Spin-3/2 Ising model on the 1/5-depleted square lattice, with J₁, J₁′, J₂ and D

The infinite 1/5-depleted square lattice consists of the integer points (x, y) with x + 2y not divisible by 5, with metric R² = x² + y². Each site has a doubled spin S = ±1 or ±3, and H = Σ J SᵢSⱼ + Σ D Sᵢ², counting each pair once, with couplings labelled by symmetry class.

class | R² | example | pairs per site
1 | 1 | (1,0) to (2,0) | 1
1′ | 1 | (0,1) to (1,1) | 1/2
2 | 2 | (1,0) to (0,1), ends share no class-1 neighbours | 1

Bound the ground-state energy per site, E₀, for (J₁, J₁′, J₂, D) = (3, 2, 1, 2), (−3, −3, 1, 1) and (3, 3, 1, 1).

With spatial averages Q = ⟨S²⟩ and C = ⟨SᵢSⱼ⟩, the energy per site is E = J₁C₁ + (1/2)J₁′C₁′ + J₂C₂ + DQ. An inequality that holds in every state of a small cluster can be averaged over all the cluster's symmetry images. That makes it a linear constraint on these moments in any configuration, periodic or not. Below, a, b, c, … are the values on a cluster's sites, in order, and brackets give the classes of their pairs. Each step adds a constraint that the last optimum violates, and minimizes E again. The steps were picked from a wider search, with the final certificate known.

For (3, 2, 1, 2), E = 2Q + 3C₁ + C₁′ + C₂. Term by term, E ≥ −43 at the moments (Q, C₁, C₁′, C₂) = (1, −9, −9, −9).
On the pair a (1,0), b (2,0) [in class 1], ⟨(a+b)²⟩ = 2Q + 2C₁, so L₁ = Q + C₁ ≥ 0. It was −8 at the last optimum; now linear programming gives E ≥ −27 at (9, −9, −9, −9).
On the right triangle a (1,0), b (0,1), c (1,1) [ac in class 1; bc in 1′; ab in 2], ⟨(3a+b+3c)²⟩ = 19Q + 18C₁ + 6C₁′ + 6C₂ ≥ 1, as the sum is odd, so L₂ = −1 + 19Q + 18C₁ + 6C₁′ + 6C₂ ≥ 0. It was −100; now E ≥ −31/3 at (9, −9, −9, 23/3).
On the sites of L₂, ab + ac + bc ≥ −9 in all 4³ states, so L₃ = 9 + C₁ + C₁′ + C₂ ≥ 0. It was −4/3; now E ≥ −9 at (55/7, −55/7, −9, 55/7).
The certificate is E + 9 = 2L₁ + L₃, in which no term is negative. From above, a search of periodic cells suggests S = −3 where 2x − y ≡ 2, 3 mod 5; otherwise S = +3 (4-site cell). Per cell SᵢSⱼ sums to −36 over 4, 18 over 2 and −36 over 4 pairs, and the moments are (9, −9, 9, −9), so E₀ = −9.
Relative to the ordering energy (a uniformly random configuration’s energy minus this one’s), 10 + 9 = 19, the gap went 179%, 95%, 7.0%, 0, and dropping one constraint reopens it to 4.4% (L₁) or 7.0% (L₃).

For (−3, −3, 1, 1), E = Q − 3C₁ − (3/2)C₁′ + C₂. With L₁ to L₃, E ≥ −97/2 at (1, 9, 9, −9).
On the sites of L₁, ⟨(a−b)²⟩ = 2Q − 2C₁, so L₄ = Q − C₁ ≥ 0. It was −8; now E ≥ −81/2 at (9, 9, 9, −9).
On the sites of L₂, ⟨(3c−2a−b)²⟩ = 14Q − 12C₁ − 6C₁′ + 4C₂, so L₅ = 7Q − 6C₁ − 3C₁′ + 2C₂ ≥ 0. It was −36; now E ≥ −45/2 at (9, 9, 9, 9).
The certificate is E + 45/2 = (1/2)L₅ + (5/2)(9 − Q). Take S = +3 everywhere. Per cell SᵢSⱼ sums to 36 over 4, 18 over 2 and 36 over 4 pairs, which matches the optimum, so E₀ = −45/2.
Relative to the ordering energy, 5 + 45/2 = 55/2, the gap went 95%, 65%, 0, and dropping one constraint reopens it to 65% (L₅). For general couplings the multipliers are J₂/2 on L₅, (7J₂ − 2D)/2 on (9 − Q), −J₁ − 3J₂ on (9 − C₁) and (−J₁′ − 3J₂)/2 on (9 − C₁′). Varying D alone, the proof holds for D ≤ 7/2.

For (3, 3, 1, 1), E = Q + 3C₁ + (3/2)C₁′ + C₂. With L₁ to L₅, E ≥ −45/2 at (9, −9, −9, 9).
The certificate is E + 45/2 = L₁ + L₃ + (9 + C₁) + (1/2)(9 + C₁′). Take S = −3 where x + y ≡ 0 mod 2; otherwise S = +3 (8-site cell). Per cell SᵢSⱼ sums to −72 over 8, −36 over 4 and 72 over 8 pairs, which matches the optimum, so E₀ = −45/2.
Relative to the ordering energy, 5 + 45/2 = 55/2, dropping one constraint reopens the gap to 1.5% (L₁) or 4.8% (L₃). As C₂ = 9 + L₃ − (9 + C₁) − (9 + C₁′), and C₂ ≤ 9 always, any configuration within ε of E₀ has 9 − 2ε ≤ C₂ ≤ 9.

The searches whose results were kept took 0.04 s, with candidate clusters and inequalities already listed.